Forces and potentials from energy bounds for ¹A₁, ³B₂ and ¹B₂ in He₂H₂⁴⁺ (cis chain, R = 1.5 bohr)

Two electrons move in the continuum around fixed nuclei: He(1), H(1), H(2) and He(2) form a chain with bonds R, bond angles of 120° and a dihedral angle of 0°, where R = 1.5. In atomic units Ĥ = h₁ + h₂ + 1/r₁₂, with h = −∇²/2 − 2/r_He(1) − 1/r_H(1) − 1/r_H(2) − 2/r_He(2). Energies omit the nuclear repulsion, 1/1.5 + 2·2/1.5 + 2·2/2.598 + 4/3 ≈ 6.206. The point group is C2v, with He(1) at (0, −1.50, 0.43), H(1) at (0, −0.75, −0.87), H(2) at (0, 0.75, −0.87) and He(2) at (0, 1.50, 0.43). In each of the sectors ¹A₁ (totally symmetric), ³B₂ (transforming like y) and ¹B₂, the levels are E₀ ≤ E₁ ≤ …, with each multiplet counted once. What does an enclosure of E₀ prove about the exact state?

Bounds are rounded outwards (lower ones and ρ down, upper ones up), and the factor 2λ + 2c − s is rounded up. Relative widths come from the printed numbers.

Certified lower bounds on the levels of h include −3.894 (1a₁), −3.727 (1b₂), −2.914 (2a₁) and −2.206 (2b₂). Their sums bound the levels of Ĥ, as the repulsion is positive. Bazley's projection, 1/r₁₂ ≥ (Q r₁₂ Q)⁻¹ with Q spanned by the pairs of 37 orbitals, restores part of it:

sector | some low configurations without repulsion | Bazley's E₀ ≥ | Bazley's E₁ ≥
¹A₁ | (1a₁)² −7.788, (1b₂)² −7.454, 1a₁ 2a₁ −6.808 | −7.287 | −6.649
³B₂ | 1a₁ 1b₂ −7.621, 1b₂ 2a₁ −6.641, 1a₁ 2b₂ −6.100 | −7.247 | −6.171
¹B₂ | 1a₁ 1b₂ −7.621, 1b₂ 2a₁ −6.641, 1a₁ 2b₂ −6.100 | −6.694 | −6.044

A normalized ψ of K correlated Gaussians has λ = ⟨Ĥ⟩ and r = (Ĥ − λ)ψ. Even with half its kinetic energy, h is certified to stay above −6.8. So with T the electrons' kinetic energy and any s > 0, Ĥ + c ≥ (T + s)/2 for c = 13.6 + s/2. Given ρ ≤ E₁ and μ ≥ ⟨r|(Ĥ + c)⁻¹|r⟩, the weighted Temple inequality bounds λ − E₀ by ε = μ(ρ + c)/(ρ − λ). Where Bazley's bound on E₀ is closer, ε is the distance to that. The part χ of ψ orthogonal to the exact state lies above ρ and has ⟨χ|Ĥ − E₀|χ⟩ ≤ ε, so ‖χ‖² ≤ b = ε/(ρ − λ) and ⟨χ|T|χ⟩ ≤ τ = 2ε + (2λ + 2c − s)b. By hydrogen's inequality ⟨χ|1/r|χ⟩ ≤ ‖χ‖‖∇χ‖, its 1/r₁₂ is at most √(bτ), and its Σ1/r over both electrons twice that. For an operator A ≥ 0, √⟨A⟩ obeys the triangle inequality, so the exact mean lies between the two values (√⟨ψ|A|ψ⟩ ± √⟨χ|A|χ⟩)², once the larger is divided by 1 − b. Each step is rounded outwards, with μ covering the rounding of λ, and each ± has one more unit in its last digit for the rounding of the root before it.

¹A₁ has ρ = −6.649, s = 2 and c = 14.6. Some smaller bases give:

K | λ | μ | ε | b | τ | √(T in ψ) ± √τ | exact T
32 | −7.2768 | 0.00203 | 0.0102 | 0.0163 | 0.227 | 1.877 ± 0.478 | [1.9, 5.7]
64 | −7.27757 | 0.000327 | 0.00414 | 0.00659 | 0.0917 | 1.877 ± 0.304 | [2.4, 4.8]
128 | −7.277683 | 3.66×10⁻⁵ | 0.000463 | 0.000737 | 0.0103 | 1.877 ± 0.103 | [3.14, 3.93]

At K = 256 (40 s), λ = −7.2776941 and μ = 4.20×10⁻⁶. Rounding up, ε = 0.0000532, b = 0.0000532/0.6286941 = 8.47×10⁻⁵, τ = 2·0.0000532 + 12.65·8.47×10⁻⁵ = 0.00118 and √(bτ) = 0.000317.

A | mean in ψ | its root ± √(bound in χ) | exact mean | relative width
T | 3.52274 | 1.8769 ± 0.0345 | [3.39, 3.66] | 7.7%
1/r₁₂ | 0.40689 | 0.6379 ± 0.0180 | [0.384, 0.431] | 12%
Σ1/r_He(1) | 2.16691 | 1.4720 ± 0.0253 | [2.09, 2.25] | 7.4%
Σ1/r_H(1) | 1.26984 | 1.1269 ± 0.0253 | [1.21, 1.33] | 9.5%

³B₂ has ρ = −6.171, s = 2 and c = 14.6. Some smaller bases give:

K | λ | μ | ε | b | τ | √(T in ψ) ± √τ | exact T
32 | −7.23998 | 0.000969 | 0.00702 | 0.00657 | 0.0977 | 1.949 ± 0.314 | [2.6, 5.2]
64 | −7.24031 | 0.000129 | 0.00102 | 0.000954 | 0.0142 | 1.949 ± 0.121 | [3.34, 4.29]
128 | −7.240360 | 1.36×10⁻⁵ | 0.000108 | 0.000101 | 0.00151 | 1.9494 ± 0.0390 | [3.64, 3.96]

At K = 256 (45 s), λ = −7.2403652 and μ = 1.67×10⁻⁶. Rounding up, ε = 0.0000132, b = 0.0000132/1.0693652 = 1.24×10⁻⁵, τ = 2·0.0000132 + 12.72·1.24×10⁻⁵ = 0.000185 and √(bτ) = 4.79×10⁻⁵.

A | mean in ψ | its root ± √(bound in χ) | exact mean | relative width
T | 3.80017 | 1.9494 ± 0.0138 | [3.74, 3.86] | 3.2%
1/r₁₂ | 0.368922 | 0.60739 ± 0.00694 | [0.360, 0.378] | 4.9%
Σ1/r_He(1) | 2.238201 | 1.49606 ± 0.00980 | [2.208, 2.268] | 2.7%
Σ1/r_H(1) | 1.228328 | 1.10830 ± 0.00980 | [1.206, 1.251] | 3.7%

¹B₂ has ρ = −6.044, s = 2 and c = 14.6. Some smaller bases give:

K | λ | μ | ε | b | τ | √(T in ψ) ± √τ | exact T
32 | −6.6391 | 0.00356 | 0.0512 | 0.0861 | 1.31 | 1.73 ± 1.16 | [0.3, 9.2]
64 | −6.64043 | 0.000506 | 0.00726 | 0.0122 | 0.185 | 1.728 ± 0.432 | [1.6, 4.8]
128 | −6.640608 | 6.45×10⁻⁵ | 0.000925 | 0.00156 | 0.0236 | 1.728 ± 0.155 | [2.4, 3.6]

At K = 256 (40 s), λ = −6.640629 and μ = 8.68×10⁻⁶. Rounding up, ε = 0.000125, b = 0.000125/0.596629 = 0.000210, τ = 2·0.000125 + 13.92·0.000210 = 0.00318 and √(bτ) = 0.000818.

A | mean in ψ | its root ± √(bound in χ) | exact mean | relative width
T | 2.98492 | 1.7277 ± 0.0565 | [2.79, 3.19] | 13%
1/r₁₂ | 0.80964 | 0.8998 ± 0.0288 | [0.75, 0.87] | 15%
Σ1/r_He(1) | 1.90607 | 1.3806 ± 0.0406 | [1.79, 2.03] | 13%
Σ1/r_H(1) | 1.40545 | 1.1855 ± 0.0406 | [1.31, 1.51] | 14%

The total energy E is E₀ ∈ [λ − ε, λ] plus the centres' own [6.2062, 6.2063]. The virial theorem gives the force on a uniform stretch, −R dE/dR = E + ⟨T⟩:

state | E | E + ⟨T⟩ | dE/dR | the frame tends to
¹A₁ | [−1.0716, −1.0713] | [2.3184, 2.5887] | [−1.73, −1.54] | expand
³B₂ | [−1.0342, −1.0340] | [2.7058, 2.8260] | [−1.884, −1.803] | expand
¹B₂ | [−0.4346, −0.4343] | [2.3554, 2.7557] | [−1.84, −1.57] | expand

The exact means are ordered (with chains of overlapping ones in braces) as follows.
T: ¹B₂ < ¹A₁ < ³B₂
1/r₁₂: ³B₂ < ¹A₁ < ¹B₂
Σ1/r_He(1): ¹B₂ < {¹A₁, ³B₂}
Σ1/r_H(1): {³B₂, ¹A₁, ¹B₂}, where ³B₂ lies below ¹B₂